Beyond T2 with three-electron density matrices: thionyl chloride (SOCl₂) with S–Cl1 at 3.6 Å, (6e, 6o)

The model geometry is Cs, with these bond lengths in Å: each S–Cl 2.12; S–O 1.45. Angles: Cl1–S–Cl2 97°, Cl1–S–O 108°. From there S–Cl1 is set to 3.6 Å, the pieces moving rigidly. H is the Coulomb Hamiltonian of 6 electrons in the 6 natural orbitals of a singlet CASSCF/cc-pVDZ solution, with 26 inner orbitals kept full. This finite model is defined by its integrals in double precision, and its lower bounds say nothing about the continuum.

Orbitals (main atomic weights; outer means beyond the valence shells):
1: σ(S–O); O 2p 65%, S 3p 30%
2: on O; O 2p 85%
3: π(S–O); O 2p 69%, S 3p 14%
4: π*(S–O); S 3p 40%, O 2p 28%, non-valence 12%
5: partly outer
6: σ*(S–O); S 3p 44%, O 2p 21%, non-valence 18%

The determinant Φ with occupations |222000⟩ lies at −1391.1923 hartree. E is H's lowest singlet eigenvalue, in millihartree (mEh) from there, and −E will be called the correlation energy. How much of the gap that the two-electron conditions leave do the four three-electron conditions close, and which of them matter?

Energy bounds are rounded outwards (lower ones down, upper ones up). The gaps and percentages that follow come from the printed numbers, except the last sentence's shares, which are rounded to add up to 100%.

⟨H⟩ is linear in the one- and two-electron density matrices (the moments), so its minimum under conditions that every state obeys is a lower bound, here certified in interval arithmetic. The minimizing moments are called the optimum. With annihilators a, occupations n = a†a and their total N, ⟨B†B⟩ ≥ 0 for any linear combination B of monomials aa (D), a†a† (Q) or a†a (G). For aaa (T1) or a†aa (T2), the three-electron terms cancel in ⟨B†B + BB†⟩ ≥ 0. The moments are spin-invariant, and obey the sum rules ⟨X(N − 6)⟩ = ⟨XS_z⟩ = 0 for X = 1 or a†a.

Full CI (175 singlet functions) gives a state Ψ with the leading weights |222000⟩ 0.935, |220200⟩ 0.021, |211110⟩ 0.012, |121101⟩ 0.0098, |112011⟩ 0.0070, |202020⟩ 0.0059. Ψ proves E ≤ −130.8269 and is numerically exact, so a lower bound's gap to that is its own slack. With two-electron moments alone:
conditions | E ≥ | gap | gap over −E | seconds
DQG | −135.12 | 4.2931 | 3.3% | 0.2
DQG+T1 | −134.09 | 3.2631 | 2.5% | 0.3
DQG+T1+T2 | −131.459 | 0.6321 | 0.48% | 1.8

T1 and T2 each ask only that a sum of two squares be positive. With three-electron moments as further unknowns, each square can be held positive alone: ⟨B†B⟩ ≥ 0 for B of type aaa (D3) and a†a†a† (Q3), which add up to T1, and a†aa (E3) and a†a†a (F3), which add up to T2. The sum rules, now also with X = a†a†aa, tie the 20 electron triples to the 15 pairs. The unknowns grow from 372 to 3,067, and the new conditions are matrices of these sizes.
operators | size
D3, Q3, spin 1/2 | 70
D3, Q3, spin 3/2 | 20
E3, F3, spin 1/2 | 216
E3, F3, spin 3/2 | 90

Each line below adds some of them to DQG+T1+T2. An eigenvalue is the least value of a condition's mean square over B with coefficients of norm 1, and the last column has those below −10⁻⁵ of the conditions left out, at the optimum found. That optimum is uncertified. Its three-electron moments do not enter ⟨H⟩ and need not be unique, so one violated inequality can sometimes be mended at no cost, even where the whole condition cannot.
added | E ≥ | gap over −E | share of the DQG+T1+T2 gap closed | seconds | eigenvalues
D3 and Q3 | −131.459 | 0.48% | 0% | 27 | E3 −0.0077, F3 −0.0080
E3 | −130.8674 | 0.031% | 94% | 34 | Q3 −0.00003, F3 −0.00011
F3 | −130.8689 | 0.032% | 93% | 33 | D3 −0.00005, E3 −0.00012
E3 and F3 | −130.8506 | 0.018% | 96% | 34 | –
all four | −130.8504 | 0.018% | 96% | 37 | –

With D3 and Q3, the optimum violates F3, for example on orbitals 1 [σ(S–O)], 2 [on O], 3 [π(S–O)], 5 [partly outer] and 6 [σ*(S–O)]. Take B₁ = a†₁↑a†₃↑a₅↓ and B₂ = a†₂↑a†₃↑a₆↓.
rounded mean of | Ψ | optimum
B₁†B₁ = (1−n₁↑)(1−n₃↑)n₅↓ = n₅↓ − n₁↑n₅↓ − n₃↑n₅↓ + n₁↑n₃↑n₅↓ | 0.00045 | 0.00009
B₂†B₂ = (1−n₂↑)(1−n₃↑)n₆↓ | 0.00045 | 0.00005
B₁†B₂ = −(1−n₃↑)a†₂↑a†₅↓a₆↓a₁↑ | 0.00007 | 0.00018
In the last column the cross term's size exceeds the Cauchy–Schwarz limit √(0.00009×0.00005) = 0.00007. For B = B₁ − B₂, ⟨B†B⟩ = 0.00009 + 0.00005 − 2×0.00018 = −0.00022, against 0.00076 in Ψ. T2 lets this pass, because the optimum's ⟨BB†⟩ is about 1.9, which makes up for it. Imposing this 2×2 block alone gains next to nothing.

The optima can be compared with Ψ. In this selection, n with no arrow counts both spins, and S is an orbital's spin.
rounded mean of | Ψ | all four | DQG+T1+T2 | DQG
n₁ | 1.970 | 1.970 | 1.970 | 1.968
n₂ | 1.964 | 1.964 | 1.963 | 1.961
n₃ | 1.930 | 1.930 | 1.930 | 1.922
n₄ | 0.070 | 0.070 | 0.071 | 0.079
n₅ | 0.035 | 0.035 | 0.036 | 0.038
n₆ | 0.030 | 0.030 | 0.031 | 0.032
a†₄↑a†₄↓a₃↓a₃↑ | −0.147 | −0.147 | −0.147 | −0.163
a†₅↑a†₅↓a₂↓a₂↑ | −0.080 | −0.080 | −0.081 | −0.088
a†₆↑a†₆↓a₁↓a₁↑ | −0.071 | −0.071 | −0.072 | −0.079
S₃·S₄ | −0.015 | −0.015 | −0.015 | −0.014
S₂·S₅ | −0.014 | −0.014 | −0.013 | −0.014

So −130.8504 ≤ E ≤ −130.8269. The three-electron conditions divide the gap by about 0.6321/0.0235 = 27, for 21 times the run time. What is left is the sum of the certificate's squares in Ψ. In the one found, before rounding, F3 holds 55%, E3 holds 43% and the others 2%.